A massless particle in a harmonic trap with a Gaussian dimple: local-energy bounds for a nonlocal operator

In the continuum in three dimensions (ħ = c = 1), H = |p| + V(r), where |p| = √(−∇²) and V = r²/2 − 5e^(−2r²). Bound the lowest level E for ℓ = 0, ℓ = 1 and ℓ = 3. Gaps are relative to the kinetic energy.

Bounds are rounded outwards (lower ones down, upper ones up). Gaps come from the printed numbers.

Dividing out r^ℓ turns each sector into the radial problem in D = 3 + 2ℓ dimensions. The kernel of |p| is negative off the diagonal, so Barta's inequality survives: E ≥ inf L, with L = V + (|p|ψ)/ψ, for any positive ψ. Take ψ = z^h Q(z), with z = a²/(a² + r²), h = (D + 1)/2 and a polynomial Q. Since z^h is the Poisson kernel, |p| acts on it by a derivative in a, and further derivatives give |p|z^(h+j) = z^h Tⱼ(z)/a, with T₀ = 2hz − 1 and Tⱼ₊₁ = Tⱼ + [Tⱼ/2 − (1 − z)(hTⱼ + zTⱼ′)]/(h + j). For each number of terms, a is chosen anew and linear programs choose Q, which is rounded to integers, and interval arithmetic proves each infimum. The tables show L at a few radii, the Ritz upper bound from the same functions, and the gap between the two bounds.

For ℓ = 0, D = 3, and the recursion starts with T₀ = −1 + 4z, T₁ = −1/4 − 2z + 6z², T₂ = −1/8 − z/2 − 3z² + 8z³ and T₃ = −5/64 − z/4 − 3z²/4 − 4z³ + 10z⁴.
- a = 0.6 and Q = 1 give L = V + (−5 + 20z)/3 ≥ −0.65, tightest at r ≈ 0.49. This ψ has ⟨|p|⟩ = 5/2 and ⟨V⟩ ≈ −2.9174.
- a = 0.8 and Q = 1 + 9z give L = V + (−65 − 280z + 1080z²)/(16Q) ≥ −0.487, tightest at r ≈ 0.37 and 1.6.
- a = 1 and Q = 6 + 20z − 9z² + 68z³ give L = V + (−243 − 456z + 1536z² − 5504z³ + 10880z⁴)/(16Q) ≥ −0.4445, tightest at r ≈ 0.40 and 1.1.
- a = 1 and Q = 1 + 3773z − 6398z² + 10794z³ − 2854z⁴ + 319z⁵ give L ≥ −0.43897, tightest at r ≈ 0.31 and 0.69.
- With three terms the search removed under 15% of the error, so no bound is listed.
terms | L(0.08) | L(0.25) | L(0.5) | L(1) | L(2.5) | lower | upper | gap | lower bound's time
1 | −0.05 | −0.37 | −0.64 | −0.08 | 1.82 | −0.65 | −0.417 | 8.9% | 5 ms
2 | −0.415 | −0.466 | −0.464 | −0.312 | 0.344 | −0.487 | −0.4378 | 1.9% | 0.1 s
4 | −0.4329 | −0.4406 | −0.4427 | −0.4435 | 1.077 | −0.4445 | −0.43815 | 0.24% | 0.2 s
6 | −0.43822 | −0.43887 | −0.43872 | −0.43694 | 0.088 | −0.43897 | −0.438203 | 0.029% | 0.2 s
With up to eight terms Ritz reaches −0.438208, which leaves a gap of 0.029% of the kinetic energy, itself about 2.61.

For ℓ = 1, D = 5, and the recursion starts with T₀ = −1 + 6z, T₁ = −1/6 − 2z + 8z², T₂ = −1/16 − 3z/8 − 3z² + 10z³ and T₃ = −1/32 − 3z/20 − 3z²/5 − 4z³ + 12z⁴.
- a = 0.8 and Q = 1 give L = V + (−5 + 30z)/4 ≥ 1.19, tightest at r ≈ 0.33. This ψ has ⟨|p|⟩ = 25/8 and ⟨V⟩ ≈ −1.7707.
- a = 0.8 and Q = 2 + z give L = V + (−65 + 300z + 240z²)/(24Q) ≥ 1.299, tightest at r ≈ 0.55.
- a = 1 and Q = 8 − 10z + 25z² give L = V + (−379 + 2814z − 7440z² + 12000z³)/(48Q) ≥ 1.327, tightest at r ≈ 0.36 and 1.0.
- a = 1 and Q = 8 − 6z + 21z² + 4z³ give L = V + (−675 + 4122z − 9072z² + 15520z³ + 3840z⁴)/(80Q) ≥ 1.329, tightest at r ≈ 0.47 and 1.1.
- a = 1 and Q = 1 + 497z − 1376z² + 2274z³ − 1545z⁴ + 419z⁵ give L ≥ 1.3386, tightest at r ≈ 0.40, 0.78 and 1.4.
terms | L(0.12) | L(0.4) | L(0.8) | L(1.5) | L(4) | lower | upper | gap | lower bound's time
1 | 1.23 | 1.20 | 1.43 | 1.48 | 7.04 | 1.19 | 1.355 | 4.9% | 6 ms
2 | 1.557 | 1.339 | 1.346 | 1.317 | 6.914 | 1.299 | 1.3442 | 1.3% | 90 ms
3 | 1.334 | 1.328 | 1.332 | 1.447 | 7.342 | 1.327 | 1.3441 | 0.51% | 0.1 s
4 | 1.354 | 1.331 | 1.337 | 1.404 | 7.254 | 1.329 | 1.3424 | 0.40% | 0.2 s
6 | 1.3567 | 1.3387 | 1.3389 | 1.3394 | 5.412 | 1.3386 | 1.34191 | 0.099% | 0.2 s
With up to eight terms Ritz reaches 1.34189, which leaves a gap of 0.098% of the kinetic energy, itself about 3.35.

For ℓ = 3, D = 9, and the recursion starts with T₀ = −1 + 10z, T₁ = −1/10 − 2z + 12z², T₂ = −1/40 − z/4 − 3z² + 14z³ and T₃ = −1/112 − z/14 − 3z²/7 − 4z³ + 16z⁴.
- a = 1 and Q = 1 give L = V + (−1 + 10z) ≥ 2.96, tightest at r ≈ 1.8. This ψ has ⟨|p|⟩ = 9/2 and ⟨V⟩ ≈ −0.67957.
- a = 1 and Q = 2 − z give L = V + (−19 + 220z − 120z²)/(10Q) ≥ 3.09, tightest at r ≈ 0 and 1.9.
- a = 1.2 and Q = 6 − 13z + 10z² give L = V + (−99 + 1670z − 3720z² + 2800z³)/(24Q) ≥ 3.64, tightest at r ≈ 0.89 and 1.7.
- a = 1.2 and Q = 26 − 66z + 67z² − 17z³ give L = V + (−11717 + 210820z − 552000z² + 563360z³ − 152320z⁴)/(672Q) ≥ 3.652, tightest at r ≈ 0 and 1.6.
terms | L(0.25) | L(0.8) | L(1.5) | L(3) | L(8) | lower | upper | gap | lower bound's time
1 | 4.03 | 4.03 | 3.15 | 4.50 | 31.15 | 2.96 | 3.821 | 25% | 4 ms
2 | 3.34 | 4.00 | 3.28 | 4.59 | 31.21 | 3.09 | 3.748 | 19% | 70 ms
3 | 4.017 | 3.654 | 3.665 | 5.144 | 31.53 | 3.64 | 3.7131 | 2.1% | 0.1 s
4 | 3.717 | 3.673 | 3.662 | 5.180 | 31.56 | 3.652 | 3.7073 | 1.6% | 0.2 s
With up to eight terms Ritz reaches 3.7003, which leaves a gap of 1.4% of the kinetic energy, itself about 3.46.

The step from ℓ = 0 to ℓ = 1 is between 1.7768 and 1.7809.